Effective mass along ∇x from the ground state's density, in a hexagonal lattice with space group P3

In the infinite continuum, H = −∇² + (∇²√ρ)/√ρ has ground state √ρ, where

ρ = 1 + 0.2 C₁ − 0.15 C₂ + 0.1 C₃
C₁ = cos z
C₂ = sin(x + z) − sin(y − z) − sin(x − y − z)
C₃ = sin(2x − y) − sin(x − 2y) − sin(x + y)

The coordinates are the phases of the reciprocal basis vectors, in which ∇² = ∂x² + ∂x∂y + ∂y² + 0.5∂z². For small k along ∇x the lowest band is φ|k|². Bound φ = m/m*, which is also a mean-field condensate's superfluid fraction at this density.

Bounds and percentage ranges are rounded outwards (lower limits down, upper ones up). Percentages come from the printed numbers.

For periodic u, the state √ρ exp(iκ(x + u)) has energy κ²J, where J = ⟨ρ|∇(x + u)|²⟩ is a mean over the cell. The best u is exact to order κ², so φ = min J. Subdividing the cell proves 0.36 ≤ ρ ≤ 1.64, so φ ≥ 0.36. By Cauchy–Schwarz, any conserved current also gives a lower bound. A uniform one gives φ ≥ 1/⟨1/ρ⟩ ≥ 0.92. At fixed x, ρ averages to 1, so no u(x) improves on φ ≤ 1.

Any u has a residual r = ∇·ρ∇(x + u), and correcting it would lower J by exactly ⟨r (−∇·ρ∇)⁻¹ r⟩. Replacing ρ there by its extremes puts the minimum between J − R/0.36 and J − R/1.64, where R = ⟨r (−∇²)⁻¹ r⟩. These 37 waves are needed, with −∇²f = tf:

wave | t | mean square
f₁ = cos(x + z) | 1.5 | 1/2
f₂ = cos(x − y − z) | 1.5 | 1/2
f₃ = cos(y − z) | 1.5 | 1/2
f₄ = cos(2x − y) | 3 | 1/2
f₅ = cos(x + y) | 3 | 1/2
f₆ = cos x | 1 | 1/2
f₇ = cos(x − y) | 1 | 1/2
f₈ = sin(x + z) | 1.5 | 1/2
f₉ = sin(x − y − z) | 1.5 | 1/2
f₁₀ = sin(y − z) | 1.5 | 1/2
f₁₁ = sin(2x − y) | 3 | 1/2
f₁₂ = sin(x + y) | 3 | 1/2
f₁₃ = cos(x + 2z) | 3 | 1/2
f₁₄ = sin(x − 2z) | 3 | 1/2
f₁₅ = sin(x − y + 2z) | 3 | 1/2
f₁₆ = cos(x − y − 2z) | 3 | 1/2
f₁₇ = sin(x − 2y) | 3 | 1/2
f₁₈ = sin(y + 2z) | 3 | 1/2
f₁₉ = cos(2x − y + z) | 3.5 | 1/2
f₂₀ = cos(2x − y − z) | 3.5 | 1/2
f₂₁ = cos(x + y + z) | 3.5 | 1/2
f₂₂ = cos(x + y − z) | 3.5 | 1/2
f₂₃ = sin(2x − z) | 4.5 | 1/2
f₂₄ = sin(2x − 2y + z) | 4.5 | 1/2
f₂₅ = sin(2y + z) | 4.5 | 1/2
f₂₆ = sin(2x + 2z) | 6 | 1/2
f₂₇ = sin(2x − 2y − 2z) | 6 | 1/2
f₂₈ = sin(3x − y + z) | 7.5 | 1/2
f₂₉ = sin(3x − 2y − z) | 7.5 | 1/2
f₃₀ = sin(2x + y + z) | 7.5 | 1/2
f₃₁ = sin(2x − 3y − z) | 7.5 | 1/2
f₃₂ = sin(x + 2y − z) | 7.5 | 1/2
f₃₃ = sin 3x | 9 | 1/2
f₃₄ = sin(3x − 3y) | 9 | 1/2
f₃₅ = sin 3y | 9 | 1/2
f₃₆ = sin(4x − 2y) | 12 | 1/2
f₃₇ = sin(2x + 2y) | 12 | 1/2

∇x·∇C₁ = 0, ∇x·∇C₂ = f₁ − 0.5 f₂ − 0.5 f₃ and ∇x·∇C₃ = 1.5 f₄ − 1.5 f₅. So u = 0 has r = −0.15 f₁ + 0.075 f₂ + 0.075 f₃ + 0.15 f₄ − 0.15 f₅ and R = 0.15²×(1/2)/1.5 + 0.075²×(1/2)/1.5 + 0.075²×(1/2)/1.5 + 0.15²×(1/2)/3 + 0.15²×(1/2)/3 ≈ 0.01875, giving 0.947 ≤ φ ≤ 0.989. Next vary u in f₁, f₂, f₄ and f₅.

−∇·(C₁∇f₁) = (1/2) f₆ + f₁₃
−∇·(C₂∇f₁) = −(3/4) f₁₁ − (3/4) f₁₂ + (3/4) f₁₅ + (3/4) f₁₈ + (3/2) f₂₆
−∇·(C₃∇f₁) = −(3/4) f₂₄ + (3/4) f₂₅ + (3/2) f₂₈ − (3/2) f₃₀
−∇·(C₁∇f₂) = (1/2) f₇ + f₁₆
−∇·(C₂∇f₂) = (3/4) f₁₁ − (3/4) f₁₄ + (3/4) f₁₇ + (3/4) f₁₈ − (3/2) f₂₇
−∇·(C₃∇f₂) = −(3/4) f₂₃ − (3/4) f₂₅ + (3/2) f₂₉ − (3/2) f₃₁
−∇·(C₁∇f₄) = (3/2) f₁₉ + (3/2) f₂₀
−∇·(C₂∇f₄) = (3/4) f₈ − (3/4) f₉ − (3/2) f₂₃ + (3/2) f₂₄ + (9/4) f₂₈ − (9/4) f₂₉
−∇·(C₃∇f₄) = (3/4) f₁₂ + (3/4) f₁₇ − (9/4) f₃₃ − (9/4) f₃₄ + 3 f₃₆
−∇·(C₁∇f₅) = (3/2) f₂₁ + (3/2) f₂₂
−∇·(C₂∇f₅) = (3/4) f₈ − (3/4) f₁₀ − (3/2) f₂₃ + (3/2) f₂₅ + (9/4) f₃₀ − (9/4) f₃₂
−∇·(C₃∇f₅) = −(3/4) f₁₁ + (3/4) f₁₇ + (9/4) f₃₃ + (9/4) f₃₅ − 3 f₃₇

With coefficients c₁, c₂, c₄ and c₅, J = 1 + 0.15 c₁ − 0.075 c₂ − 0.15 c₄ + 0.15 c₅ + 0.75 c₁² + 0.75 c₂² + 1.5 c₄² + 1.5 c₅². Near its minimum, u = −0.1 f₁ + 0.05 f₂ + 0.05 f₄ − 0.05 f₅ has J ≈ 0.98313 and
r = 0.075 f₃ + 0.01 f₆ − 0.005 f₇ − 0.005625 f₉ + 0.005625 f₁₀ + 0.013125 f₁₁ + 0.0075 f₁₂ + 0.02 f₁₃ − 0.005625 f₁₄ − 0.01125 f₁₅ − 0.01 f₁₆ + 0.005625 f₁₇ − 0.005625 f₁₈ − 0.015 f₁₉ − 0.015 f₂₀ + 0.015 f₂₁ + 0.015 f₂₂ + 0.00375 f₂₃ + 0.00375 f₂₄ − 0.0225 f₂₆ − 0.01125 f₂₇ + 0.031875 f₂₈ − 0.024375 f₂₉ − 0.031875 f₃₀ + 0.0075 f₃₁ + 0.016875 f₃₂ + 0.0225 f₃₃ + 0.01125 f₃₄ + 0.01125 f₃₅ − 0.015 f₃₆ − 0.015 f₃₇.
Then R ≈ 0.00256 (its largest parts being 73% from f₃, 2.6% from f₂₈ and 2.6% from f₃₀), so 0.9760 ≤ φ ≤ 0.9816. The best u has the symmetry of ∇x·∇ρ, and all such waves up to a cutoff give:

symmetrized waves in u | J ≤ | φ ≥ | φ ≤ | width/(1 − φ) | time
40 with t ≤ 3 | 0.9810 | 0.9795 | 0.9807 | 6.1% | 1 ms
96 with t ≤ 5.5 | 0.98082 | 0.97978 | 0.98059 | 4.1% | 1 ms
224 with t ≤ 9.5 | 0.980431 | 0.980342 | 0.980412 | 0.36% | 7 ms

So 1.019979 ≤ m*/m ≤ 1.020053. Second order in ρ − 1 gives 1 − 0.01875, which is provably too high, by 4.2% to 4.7% of 1 − φ. Along ∇z, φ lies in [0.9674, 0.9675], so that direction is heavier.

Changing the modulation gives:

ρ | second order | certified φ
1 + 0.1 C₁ − 0.075 C₂ + 0.05 C₃ | 0.9953 | [0.9952, 0.9953]
1 − 0.15 C₂ + 0.1 C₃ | 0.9813 | [0.9807, 0.9808]
1 + 0.2 C₁ + 0.1 C₃ | 0.9925 | [0.9922, 0.9924]
1 + 0.2 C₁ − 0.15 C₂ | 0.9888 | [0.9883, 0.9884]